The Hartree–Fock weight in H₂BPH₂, from energy moments

H₂BPH₂ has the twofold axis z pointing from B to P, and its two ends twisted by τ from the planar (yz) form. It has B–H = 1.20 Å, B–P = 1.79 Å, P–H′ = 1.40 Å, ∠HBP = 118°, ∠H′PB = 126° and τ = 0°. Ĥ is the Coulomb Hamiltonian of 8 electrons (16 more are frozen) in 9 orbitals: 2b₂² 3b₂² 7a₁² 2b₁² of Hartree–Fock (RHF) in cc-pVDZ, and the lowest 5 of the 6 virtual combinations closest to the STO-3G space. Its rounded integrals define a finite-basis problem, not the continuum one. Energies are in mEh, with totals counted from E(RHF) = −367.713 Eh. The Fock levels are 2b₂ −570 (48% on H′), 3b₂ −491 (46% on H), 7a₁ −490 (36% on B), 2b₁ −331 (82% on P), 3b₁ 236 (82% on B), 8a₁ 340 (43% on H′), 4b₂ 425 (50% on P), 9a₁ 613 (43% on B) and 10a₁ 646 (49% on B). Percentages are uncertified weights of orbitals on sets of like atoms and, below, of vectors in excitations i → a of the RHF determinant (only the largest are listed).

ψ is the lowest of 1408 ¹A₁ states (in C₂v), with energy E₀. Bound w = |⟨Φ|ψ⟩|², for the RHF determinant Φ, from its Lanczos coefficients a_k (diagonal) and b_k, which encode its energy moments, and a sharp floor under the second level. Bounds are rounded outwards. Widths are taken from the printed bounds; other table entries, intermediate steps and diagnostics use unrounded values.

As exceptions, (V/D)², the share of the variance and the share of the slack come from the printed numbers.

The second ¹A₁ level (86% 2b₁ → 3b₁), rounded down, is β = 276. A verified Cholesky factorization of Ĥ − β plus a rank-one term proves that only ψ lies below it (this step needs the whole matrix, and is not timed below). So w is Φ's whole weight below 276. These are the heaviest excitations in ψ, each with the norm V and mean energy D of its part of ĤΦ, and the first-order weight (V/D)² (all uncertified):
excitation | coupling V | energy D | (V/D)² | weight in ψ
2b₁² → 3b₁² | 62 | 847 | 0.0054 | 0.0059
7a₁ 2b₁ → 3b₁ 8a₁ | 51 | 873 | 0.0034 | 0.0032
2b₁ → 3b₁ | 0 | – | 0 | 0.0030
7a₁ 2b₁ → 3b₁ 10a₁ | 68 | 1314 | 0.0027 | 0.0026
2b₂² → 4b₂² | 66 | 1417 | 0.0022 | 0.0018

Their V² make up 33% of the variance, b₁² = 214.89². With a₁ = 0, Cantelli's inequality gives w ≥ 276²/(276² + 214.89²) ≈ 0.622. Next, a₂ = 1388.82, so the Ritz values are 694.41 ∓ √(694.41² + 214.89²) = −32.49 and 1421.31. As E₀ is below the first, averaging (Ĥ − 1421.31)² in Φ gives w ≤ (214.89² + 1421.31²)/1453.80² ≈ 0.978 (Gauss). For the other side, the pivots of the Lanczos matrix minus β start from d₁ = −276, with d₂ = 1388.82 − 276 + 214.89²/276 = 1280.1. Closing the chain with a* = β + b₂²/d₂ = 276 + 448.46²/1280.1 = 433.1 makes β an eigenvalue, with the levels −45.5, 276 and 1591.5 (Gauss–Radau) and the lowest eigenvector (1, −0.2119, 0.1985). No spectrum with these moments has less weight below β (Chebyshev–Markov–Stieltjes), so w ≥ 1/(1 + 0.2119² + 0.1985²) ≈ 0.922.

Repeating this for 10 steps (10 ms to find a_k and b_k), the lowest levels also enclose E₀ (Lehmann, Ritz). The last column uses the uncertified w = 0.96667:
k | a_k | b_k | d_k | a* | E₀ ≥ | E₀ ≤ | w ≥ | w ≤ | width/(1 − w)
1 | 0 | 215 | −276 | 109 | −167.4 | 0 | 0.622 | 1 | 11
2 | 1389 | 448 | 1280 | 433 | −45.6 | −32.4 | 0.922 | 0.978 | 1.7
3 | 1937 | 946 | 1504 | 871 | −37.8 | −34.9 | 0.957 | 0.973 | 0.48
4 | 2146 | 1128 | 1275 | 1275 | −36.58 | −35.63 | 0.9644 | 0.9707 | 0.19
5 | 2518 | 1458 | 1243 | 1985 | −36.34 | −35.93 | 0.9660 | 0.9693 | 0.099
6 | 2954 | 1392 | 969 | 2276 | −36.29 | −36.12 | 0.9664 | 0.9681 | 0.051
7 | 3417 | 1677 | 1141 | 2740 | −36.268 | −36.204 | 0.96660 | 0.96729 | 0.021
8 | 3934 | 1739 | 1194 | 2811 | −36.263 | −36.240 | 0.96664 | 0.96692 | 0.0084
9 | 3809 | 1627 | 998 | 2927 | −36.2616 | −36.2548 | 0.966661 | 0.966749 | 0.0026
10 | 3893 | 1512 | 966 | 2641 | −36.2613 | −36.2593 | 0.966665 | 0.966691 | 0.00078

At k = 3, 60% of the slack is in the lower bound, whose spectrum puts 0.020 at 276. The true second level has 0.0065, and the heaviest excited levels have 0.0065 at 276 (86% 2b₁ → 3b₁), 0.0027 at 791 (30% 2b₁² → 3b₁²) and 0.0024 at 1098 (15% 2b₂² → 8a₁²), uncertified. Lowering β to 120 or 26 would leave w ≥ 0.924 or 0.752. Knowing E₀ = −36.26 would give Eckart's w ≥ 276/312.26 ≈ 0.883, and Gordon's w ≤ 1/(1 + (36.26/214.89)²) ≈ 0.973, and then [0.9609, 0.9693] at k = 2, [0.9656, 0.9679] at k = 3 and [0.96646, 0.96712] at k = 4.

Varying B–P, with new orbitals each time:
B–P | b₁ | a₂ | b₂ | β | w ≥ (Cantelli) | w at k = 2 | w later | heaviest excitation
1.60 Å | 219 | 1442 | 469 | 335 | 0.701 | [0.935, 0.979] | [0.9677, 0.9720] at k = 4 | 0.72% 2b₁² → 3b₁²
1.79 Å | 215 | 1389 | 448 | 276 | 0.622 | [0.922, 0.978] | [0.9660, 0.9693] at k = 5 | 0.59% 2b₁² → 3b₁²
2.10 Å | 212 | 1290 | 438 | 197 | 0.463 | [0.879, 0.975] | [0.9577, 0.9618] at k = 6 | 0.87% 7a₁ 2b₁ → 3b₁ 8a₁
2.40 Å | 209 | 1218 | 448 | 139 | 0.306 | [0.807, 0.973] | [0.9465, 0.9496] at k = 8 | 1.3% 7a₁ 2b₁ → 3b₁ 8a₁
2.90 Å | 202 | 1160 | 468 | 69 | 0.104 | [0.600, 0.973] | [0.9215, 0.9259] at k = 11 | 2.2% 7a₁² → 8a₁²